Handy–Bessis bounds for the potential 2/r⁸ − 5/r³ − 5/r + r⁴ (three dimensions, ℓ = 1)

A particle in three dimensions has H = ½p² + V(r), with V = 2/r⁸ − 5/r³ − 5/r + r⁴ and ħ = m = 1. Its angular momentum is ℓ = 1. Bound the lowest level of this sector, E₀.

Bounds, including derived ones, are rounded outwards (lower ones down, upper ones up). Widths and widening factors come from the printed numbers.

The reduced radial function u obeys −0.5u″ + Uu = Eu, with U = 2r⁻⁸ − 5r⁻³ + r⁻² − 5r⁻¹ + r⁴, and vanishes at the origin faster than any power. The lowest state has no node, so μₜ = ∫rᵗu dr are the moments of a positive measure. For a test function h, (H − E)h = R with
  R = −0.5h″ + (r⁴ − 5r⁻¹ + r⁻² − 5r⁻³ + 2r⁻⁸ − E)h.
At E = E₀, ∫Ru dr = 0. Taking h = rᵗ for any integer t gives
  μₜ₊₄ − Eμₜ − 5μₜ₋₁ − 0.5(t + 1)(t − 2)μₜ₋₂ − 5μₜ₋₃ + 2μₜ₋₈ = 0
With μ₀ = 1, in terms of E, μ₁, μ₋₁, μ₂, μ₋₂, μ₃, μ₋₃, μ₄, μ₋₄, μ₅ and μ₋₅,
  μ₋₈ = 0.5E + 2.5μ₋₁ − 0.5μ₋₂ + 2.5μ₋₃ − 0.5μ₄
  μ₋₉ = 0.5Eμ₋₁ + 2.5μ₋₂ − 0.5μ₃ + 2.5μ₋₄
  μ₋₇ = 2.5 + 0.5Eμ₁ − 0.5μ₋₁ + 2.5μ₋₂ − 0.5μ₅
  μ₋₁₀ = −0.5μ₂ + 0.5Eμ₋₂ + 2.5μ₋₃ + μ₋₄ + 2.5μ₋₅

Their Hankel matrix must be positive, also when weighted by r. Where that fails, some h has R > 0, which the integral above forbids at E₀. At E = −2.4,
  h = r³ − 5r² + 8.5r − 5.486 + 1.2r⁻¹
  h″ = 6r − 10 + 2.4r⁻³
  R = r⁷ − 5r⁶ + 8.5r⁵ − 5.486r⁴ + 3.6r³ − 17r² + 43.4r − 60.6664 + 63.81r⁻¹ − 53.986r⁻² + 27.43r⁻³ − 6r⁻⁴ + 2r⁻⁵ − 10r⁻⁶ + 17r⁻⁷ − 10.972r⁻⁸ + 2.4r⁻⁹
R is positive for r > 0, with minimum 0.0099 at r ≈ 0.953. As h > 0 too, the local energy E + R/h exceeds E, and E₀ > −2.4 (Barta).
At E = −0.4,
  h = r⁵ − 10r⁴ + 41.6r³ − 92.65r² + 118.88r − 88.895 + 38.014r⁻¹ − 8.6r⁻² + 0.8r⁻³
  h″ = 20r³ − 120r² + 249.6r − 185.3 + 76.028r⁻³ − 51.6r⁻⁴ + 9.6r⁻⁵
  R = r⁹ − 10r⁸ + 41.6r⁷ − 92.65r⁶ + 119.28r⁵ − 97.895r⁴ + 95.654r³ − 208.66r² + 478.402r − 837.958 + 1041.8106r⁻¹ − 876.805r⁻² + 489.795r⁻³ − 196.87r⁻⁴ + 122.2r⁻⁵ − 189.3r⁻⁶ + 237.76r⁻⁷ − 177.79r⁻⁸ + 76.028r⁻⁹ − 17.2r⁻¹⁰ + 1.6r⁻¹¹
R is positive for r > 0, with minimum 0.0016 at r ≈ 0.993. Also h > 0, so E₀ > −0.4.
At E = 0.7,
  h = r⁴ − 7.4r³ + 21.5r² − 30.84r + 22.765 − 8.32r⁻¹ + 1.2r⁻²
  h″ = 12r² − 44.4r + 43 − 16.64r⁻³ + 7.2r⁻⁴
  R = r⁸ − 7.4r⁷ + 21.5r⁶ − 30.84r⁵ + 22.065r⁴ − 8.14r³ + 18.15r² − 76.112r + 175.2645 − 246.341r⁻¹ + 217.725r⁻² − 119.825r⁻³ + 41.2r⁻⁴ − 20.8r⁻⁵ + 43r⁻⁶ − 61.68r⁻⁷ + 45.53r⁻⁸ − 16.64r⁻⁹ + 2.4r⁻¹⁰
R is positive for r > 0, with minimum 0.0082 at r ≈ 1.29. Here h changes sign at r ≈ 0.593 and 1.78. Kept only where h < 0, so that hR < 0, the test function is a trial state of energy below E, so E₀ < 0.7.
The table has the best bounds found as more moments are used, each with an exactly checked h. Diagonalization guides the search for E. The interval's width is relative to the first excitation energy in this sector, E₁ − E₀ ≈ 9.23.

moments | matrix size | E₀ | width | seconds
r⁻⁷ to r⁵ | 7 | ≥ −6.2 | — | 0.03
r⁻⁸ to r⁶ | 8 | ≥ −6.2 | — | 0.05
r⁻⁹ to r⁷ | 9 | ≥ −1.8 | — | 0.05
r⁻¹¹ to r⁹ | 11 | [−0.33, 0.27] | 0.065 | 0.07
r⁻¹³ to r¹¹ | 13 | [−0.217, −0.192] | 0.0027 | 0.1
r⁻¹⁵ to r¹³ | 15 | [−0.2006, −0.1990] | 1.7×10⁻⁴ | 0.2
r⁻¹⁷ to r¹⁵ | 17 | [−0.199655, −0.19949] | 1.8×10⁻⁵ | 0.3
r⁻²¹ to r¹⁹ | 21 | [−0.19961664, −0.19961597] | 7.3×10⁻⁸ | 0.6

With moments from r⁻¹¹ to r⁹: leaving out the matrix weighted by r widens the interval to [−1.6, 0.5], by a factor of 3.5.

Let E* be the lowest level for ℓ = 2. With test functions h,
  R = −0.5h″ + (r⁴ − 5r⁻¹ + 3r⁻² − 5r⁻³ + 2r⁻⁸ − E)h
  μₜ₊₄ − Eμₜ − 5μₜ₋₁ − 0.5(t + 2)(t − 3)μₜ₋₂ − 5μₜ₋₃ + 2μₜ₋₈ = 0
  μ₋₈ = 0.5E + 2.5μ₋₁ − 1.5μ₋₂ + 2.5μ₋₃ − 0.5μ₄
  μ₋₉ = 0.5Eμ₋₁ + 2.5μ₋₂ − 0.5μ₃ − μ₋₃ + 2.5μ₋₄
  μ₋₇ = 2.5 + 0.5Eμ₁ − 1.5μ₋₁ + 2.5μ₋₂ − 0.5μ₅
At E = −0.5,
  h = r³ − 5r² + 8.5r − 5.48 + 1.2r⁻¹
  h″ = 6r − 10 + 2.4r⁻³
  R = r⁷ − 5r⁶ + 8.5r⁵ − 5.48r⁴ + 1.7r³ − 7.5r² + 29.25r − 60.24 + 78.5r⁻¹ − 64.94r⁻² + 29.8r⁻³ − 6r⁻⁴ + 2r⁻⁵ − 10r⁻⁶ + 17r⁻⁷ − 10.96r⁻⁸ + 2.4r⁻⁹
R is positive for r > 0, with minimum 0.030 at r ≈ 1.00. Also h > 0, so E* > −0.5.
At E = 2,
  h = r⁴ − 7.6r³ + 22.6r² − 33.02r + 24.657 − 9.05r⁻¹ + 1.3r⁻²
  h″ = 12r² − 45.6r + 45.2 − 18.1r⁻³ + 7.8r⁻⁴
  R = r⁸ − 7.6r⁷ + 22.6r⁶ − 33.02r⁵ + 22.657r⁴ + 1.15r³ − 8.9r² − 51.96r + 198.986 − 317.245r⁻¹ + 281.721r⁻² − 147.885r⁻³ + 47.25r⁻⁴ − 21.7r⁻⁵ + 45.2r⁻⁶ − 66.04r⁻⁷ + 49.314r⁻⁸ − 18.1r⁻⁹ + 2.6r⁻¹⁰
R is positive for r > 0, with minimum 0.0052 at r ≈ 1.32. Here h changes sign at r ≈ 0.574 and 1.85, so E* < 2.
Moments from r⁻²¹ to r¹⁹ put E* in [1.41417570, 1.41417624], and E* − E₀ in [1.61379167, 1.61379288].